A particle in a polyiamond of 25 triangles

·· ·· ▲A ·· ▲B ·· ▲C ·· ··
▼D ▲E ▼F ▲G ▼H ▲I ▼J ▲K ▼L
▲M ▼N ▲O ▼P ▲Q ▼R ▲S ▼T ··
·· ▲U ▼V ·· ▼W ·· ▼X ▲Y ··

These equilateral triangles of side 1 are joined along their common edges. Bound the lowest eigenvalue λ₁ of the continuum −∇² with hard walls. Where is the particle?

Bounds are rounded outwards (lower ones down, upper ones up), and the tabulated levels μ are rounded down. Gaps come from the printed bounds.

The area is 25√3/4, so Faber–Krahn gives λ₁ ≥ 1.678. Along the three lattice directions, chord lengths ℓ are at most (5, 4, 4) in H; (5, 4, 3) in G and I; (4, 4, 3) in O, P, R and S. Each chord costs at least π²/ℓ², |∇ψ|² is 2/3 of the three squared derivatives' sum, and no triangle, listed or not, has a smaller Σ1/ℓ² than the first, so λ₁ ≥ (2π²/3)(1/25 + 1/16 + 1/16) ≥ 1.085.

Crouzeix–Raviart functions are linear on each triangle and match only at edge midpoints. Their lowest level μ obeys μu = 16u − 4s, where s sums u over the other edges of an edge's two triangles. By Collatz–Wielandt, the largest s/u for any positive u on the 27 inner edges bounds μ from below:

edge | u | s | s/u ≤
AF | 39 | 57 + 79 = 136 | 3.488
BH | 49 | 87 + 83 = 170 | 3.470
CJ | 33 | 70 + 44 = 114 | 3.455
DE | 31 | 57 + 51 = 108 | 3.484
EF | 57 | 39 + 31 + 51 + 79 = 200 | 3.509
EN | 51 | 31 + 57 + 32 + 59 = 179 | 3.510
FG | 79 | 39 + 57 + 87 + 95 = 278 | 3.519
GH | 87 | 49 + 79 + 95 + 83 = 306 | 3.518
GP | 95 | 79 + 87 + 81 + 87 = 334 | 3.516
HI | 83 | 49 + 87 + 70 + 86 = 292 | 3.519
IJ | 70 | 33 + 83 + 86 + 44 = 246 | 3.515
IR | 86 | 83 + 70 + 82 + 68 = 303 | 3.524
JK | 44 | 33 + 70 + 21 + 29 = 153 | 3.478
KL | 21 | 44 + 29 = 73 | 3.477
KT | 29 | 44 + 21 + 37 = 102 | 3.518
MN | 32 | 51 + 59 = 110 | 3.438
NO | 59 | 51 + 32 + 81 + 44 = 208 | 3.526
OP | 81 | 95 + 59 + 44 + 87 = 285 | 3.519
OV | 44 | 59 + 81 + 13 = 153 | 3.478
PQ | 87 | 95 + 81 + 82 + 48 = 306 | 3.518
QR | 82 | 86 + 87 + 48 + 68 = 289 | 3.525
QW | 48 | 87 + 82 = 169 | 3.521
RS | 68 | 86 + 82 + 37 + 33 = 238 | 3.500
ST | 37 | 29 + 68 + 33 = 130 | 3.514
SX | 33 | 68 + 37 + 10 = 115 | 3.485
UV | 13 | 44 | 3.385
XY | 10 | 33 | 3.300

So μ ≥ 16 − 4×208/59 = 112/59, from NO. Liu's bound 1/λ₁ ≤ 1/μ + (0.1893h)² allows for what such functions miss on triangles of side h. With h = 1 it gives λ₁ ≥ 1.777. From above, take a continuous piecewise linear ψ with these values on the lattice with h = 1/2, where dots lie on the wall:

             ·       ·       ·
           ·   ·   ·   ·   ·   ·
 ·   ·   ·   5   ·   6   ·   4   ·   ·   ·
   ·   4   9  13  15  15  12   8   3   ·
     ·   8  15  19  20  18  13   7   ·
   ·   4   9  13  15  15  12   7   ·
 ·   ·   ·   5   ·   6   ·   4   ·
       ·   1   ·   ·   ·   ·   1   ·
     ·   ·   ·       ·       ·   ·   ·

With Σψ² = 3590 and Σψψ′ = 8662 over neighbouring pairs, λ₁ ≤ 32(10770 − 8662)/(10770 + 8662) ≤ 3.472. On finer meshes, the same two methods give:

h | edges | μ | lower | upper | gap/upper | time
1/2 | 129 | 2.482 | 2.428 | 3.464 | 30% | 9 ms
1/4 | 558 | 2.71443 | 2.698 | 3.091 | 13% | 20 ms
1/8 | 2316 | 2.8128 | 2.808 | 2.966 | 5.3% | 50 ms
1/16 | 9432 | 2.8544 | 2.853 | 2.918 | 2.2% | 0.4 s (also bounding λ₂ to λ₅)

Given λ₂ ≥ 4.68 from the last mesh, Lehmann–Goerisch with 3309 quartic functions narrows this to 2.88504 ≤ λ₁ ≤ 2.88545.

From the largest down, the probabilities in the best trial state, and in brackets those of the Crouzeix–Raviart eigenvector at h = 1 (both uncertified), are P 13.9% (12.5%), G 13.8% (12.3%), I 12.3% (10.2%), R 12.2% (10.1%), Q 8.7% (9.0%), H 8.7% (9.0%), O 5.2% (6.4%), F 4.9% (5.8%), J 3.9% (4.1%), S 3.7% (3.7%), N 3.4% (3.7%), E 3.3% (3.5%) and the other 13 together 6.0% (9.7%).